Effective mass along ∇x from the ground state's density, in a hexagonal lattice with space group P6̄c2

In the infinite continuum, H = −∇² + (∇²√ρ)/√ρ has ground state √ρ, where

ρ = 1 − 0.1 C₁ − 0.15 C₂ − 0.2 C₃
C₁ = cos x + cos y + cos(x − y)
C₂ = sin x − sin y − sin(x − y)
C₃ = [sin(2x − y) − sin(x − 2y) − sin(x + y)] sin z

The coordinates are the phases of the reciprocal basis vectors, in which ∇² = ∂x² + ∂x∂y + ∂y² + 1.5∂z². For small k along ∇x the lowest band is φ|k|². Bound φ = m/m*, which is also a mean-field condensate's superfluid fraction at this density.

Bounds are rounded outwards (lower ones down, upper ones up). Percentages come from the printed numbers.

For periodic u, the state √ρ exp(iκ(x + u)) has energy κ²J, where J = ⟨ρ|∇(x + u)|²⟩ is a mean over the cell. The best u is exact to order κ², so φ = min J. Subdividing the cell proves 0.44 ≤ ρ ≤ 1.59, so φ ≥ 0.44. By Cauchy–Schwarz, any conserved current also gives a lower bound. A uniform one gives φ ≥ 1/⟨1/ρ⟩ ≥ 0.92. At fixed x, ρ averages to 1 − 0.1 cos x − 0.15 sin x, so the best u(x) gives the harmonic mean of that, φ ≤ 0.984.

Any u has a residual r = ∇·ρ∇(x + u), and correcting it would lower J by exactly ⟨r (−∇·ρ∇)⁻¹ r⟩. Replacing ρ there by its extremes puts the minimum between J − R/0.44 and J − R/1.59, where R = ⟨r (−∇²)⁻¹ r⟩. These 28 waves are needed, with −∇²f = tf:

wave | t | mean square
f₁ = cos x | 1 | 1/2
f₂ = sin x | 1 | 1/2
f₃ = cos y + cos(x − y) | 1 | 1
f₄ = sin y + sin(x − y) | 1 | 1
f₅ = cos(2x − y) sin z − cos(x + y) sin z | 4.5 | 1/2
f₆ = sin y sin z − sin(x − y) sin z | 2.5 | 1/2
f₇ = cos y sin z − cos(x − y) sin z | 2.5 | 1/2
f₈ = cos(2x − y) + cos(x + y) | 3 | 1
f₉ = sin(2x − y) + sin(x + y) | 3 | 1
f₁₀ = cos(x − 2y) | 3 | 1/2
f₁₁ = cos 2x | 4 | 1/2
f₁₂ = sin 2x | 4 | 1/2
f₁₃ = cos 2y + cos(2x − 2y) | 4 | 1
f₁₄ = sin 2y + sin(2x − 2y) | 4 | 1
f₁₅ = sin 2y sin z − sin(2x − 2y) sin z | 5.5 | 1/2
f₁₆ = cos 2y sin z − cos(2x − 2y) sin z | 5.5 | 1/2
f₁₇ = sin(3x − y) sin z − sin(2x + y) sin z | 8.5 | 1/2
f₁₈ = cos(3x − y) sin z − cos(2x + y) sin z | 8.5 | 1/2
f₁₉ = sin(3x − 2y) sin z − sin(x + 2y) sin z | 8.5 | 1/2
f₂₀ = cos(3x − 2y) sin z − cos(x + 2y) sin z | 8.5 | 1/2
f₂₁ = sin(2x − 3y) sin z + sin(x − 3y) sin z | 8.5 | 1/2
f₂₂ = sin 3x | 9 | 1/2
f₂₃ = sin 3y + sin(3x − 3y) | 9 | 1
f₂₄ = sin(2x − y) cos 2z + sin(x + y) cos 2z | 9 | 1/2
f₂₅ = sin(4x − 2y) + sin(2x + 2y) | 12 | 1
f₂₆ = sin 3x cos 2z | 15 | 1/4
f₂₇ = sin 3y cos 2z + sin(3x − 3y) cos 2z | 15 | 1/2
f₂₈ = sin(4x − 2y) cos 2z + sin(2x + 2y) cos 2z | 18 | 1/2

∇x·∇C₁ = −f₂ − 0.5 f₄, ∇x·∇C₂ = f₁ − 0.5 f₃ and ∇x·∇C₃ = 1.5 f₅. So u = 0 has r = −0.15 f₁ + 0.1 f₂ + 0.075 f₃ + 0.05 f₄ − 0.3 f₅ and R = 0.15²×(1/2)/1 + 0.1²×(1/2)/1 + 0.075²×1/1 + 0.05²×1/1 + 0.3²×(1/2)/4.5 ≈ 0.03438, giving 0.921 ≤ φ ≤ 0.979. Next vary u in f₁, f₂, f₃ and f₅.

−∇·(C₁∇f₁) = (1/4) f₃ + (3/4) f₈ + f₁₁
−∇·(C₂∇f₁) = (1/4) f₄ − (3/4) f₉ + f₁₂
−∇·(C₃∇f₁) = (1/4) f₆ + (1/2) f₁₅ + (5/4) f₁₇
−∇·(C₁∇f₂) = (1/4) f₄ + (3/4) f₉ + f₁₂
−∇·(C₂∇f₂) = −(1/4) f₃ + (3/4) f₈ − f₁₁
−∇·(C₃∇f₂) = (1/4) f₇ − (1/2) f₁₆ − (5/4) f₁₈
−∇·(C₁∇f₃) = (1/2) f₁ + (1/4) f₃ + (3/4) f₈ + (3/2) f₁₀ + f₁₃
−∇·(C₂∇f₃) = −(1/2) f₂ + (1/4) f₄ + (3/4) f₉ − f₁₄
−∇·(C₃∇f₃) = −(1/4) f₆ − (1/2) f₁₅ + (5/4) f₁₉ − (5/4) f₂₁
−∇·(C₁∇f₅) = −(3/2) f₇ − (9/4) f₁₆ + 3 f₁₈ + 3 f₂₀
−∇·(C₂∇f₅) = (3/2) f₆ − (9/4) f₁₅ + 3 f₁₇ − 3 f₁₉
−∇·(C₃∇f₅) = (3/8) f₉ − (9/4) f₂₂ − (9/8) f₂₃ − (9/8) f₂₄ + (3/2) f₂₅ + (15/4) f₂₆ + (15/8) f₂₇ − (9/4) f₂₈

With coefficients c₁, c₂, c₃ and c₅, J = 1 + 0.15 c₁ − 0.1 c₂ − 0.15 c₃ + 0.3 c₅ + 0.5 c₁² − 0.05 c₁c₃ + 0.5 c₂² + 0.075 c₂c₃ + 0.975 c₃² + 2.25 c₅². Near its minimum, u = −0.15 f₁ + 0.09 f₂ + 0.07 f₃ − 0.07 f₅ has J ≈ 0.96910 and
r = 0.0035 f₁ + 0.00475 f₂ − 0.000375 f₃ + 0.04925 f₄ + 0.015 f₅ − 0.02675 f₆ + 0.015 f₇ + 0.004125 f₈ + 0.02625 f₉ + 0.0105 f₁₀ − 0.0285 f₁₁ − 0.0135 f₁₂ + 0.007 f₁₃ − 0.0105 f₁₄ + 0.001625 f₁₅ + 0.00675 f₁₆ − 0.069 f₁₇ − 0.0435 f₁₈ + 0.049 f₁₉ − 0.021 f₂₀ − 0.0175 f₂₁ + 0.0315 f₂₂ + 0.01575 f₂₃ + 0.01575 f₂₄ − 0.021 f₂₅ − 0.0525 f₂₆ − 0.02625 f₂₇ + 0.0315 f₂₈.
Then R ≈ 0.003885 (its largest parts being 62% from f₄, 7.2% from f₁₇ and 5.9% from f₉), so 0.9602 ≤ φ ≤ 0.9667. The best u has the symmetry of ∇x·∇ρ, and all such waves up to a cutoff give:

symmetrized waves in u | J ≤ | φ ≥ | φ ≤ | width/(1 − φ) | time
16 with t ≤ 4.5 | 0.9661 | 0.9640 | 0.9655 | 4.3% | 1 ms
42 with t ≤ 9 | 0.96533 | 0.96493 | 0.96522 | 0.83% | 7 ms
104 with t ≤ 19 | 0.965156 | 0.965117 | 0.965146 | 0.083% | 8 ms
234 with t ≤ 34 | 0.9651386 | 0.9651350 | 0.9651376 | 0.0075% | 15 ms
496 with t ≤ 58 | 0.96513677 | 0.96513668 | 0.96513675 | 0.00020% | 39 ms

So 1.03612260 ≤ m*/m ≤ 1.03612268. Second order in ρ − 1 gives 1 − 0.03438, which is provably too high, by about 1.4% of 1 − φ. Along ∇z, φ lies in [0.9896, 0.9897], so that direction is lighter.

Changing the modulation gives:

ρ | second order | certified φ
1 − 0.05 C₁ − 0.075 C₂ − 0.1 C₃ | 0.9914 | [0.9914, 0.9915]
1 + 0.05 C₁ + 0.075 C₂ + 0.1 C₃ | 0.9914 | [0.9911, 0.9912]
1 − 0.15 C₂ − 0.2 C₃ | 0.9731 | [0.9719, 0.9720]
1 − 0.1 C₁ − 0.2 C₃ | 0.9825 | [0.9817, 0.9818]
1 − 0.1 C₁ − 0.15 C₂ | 0.9756 | [0.9761, 0.9762]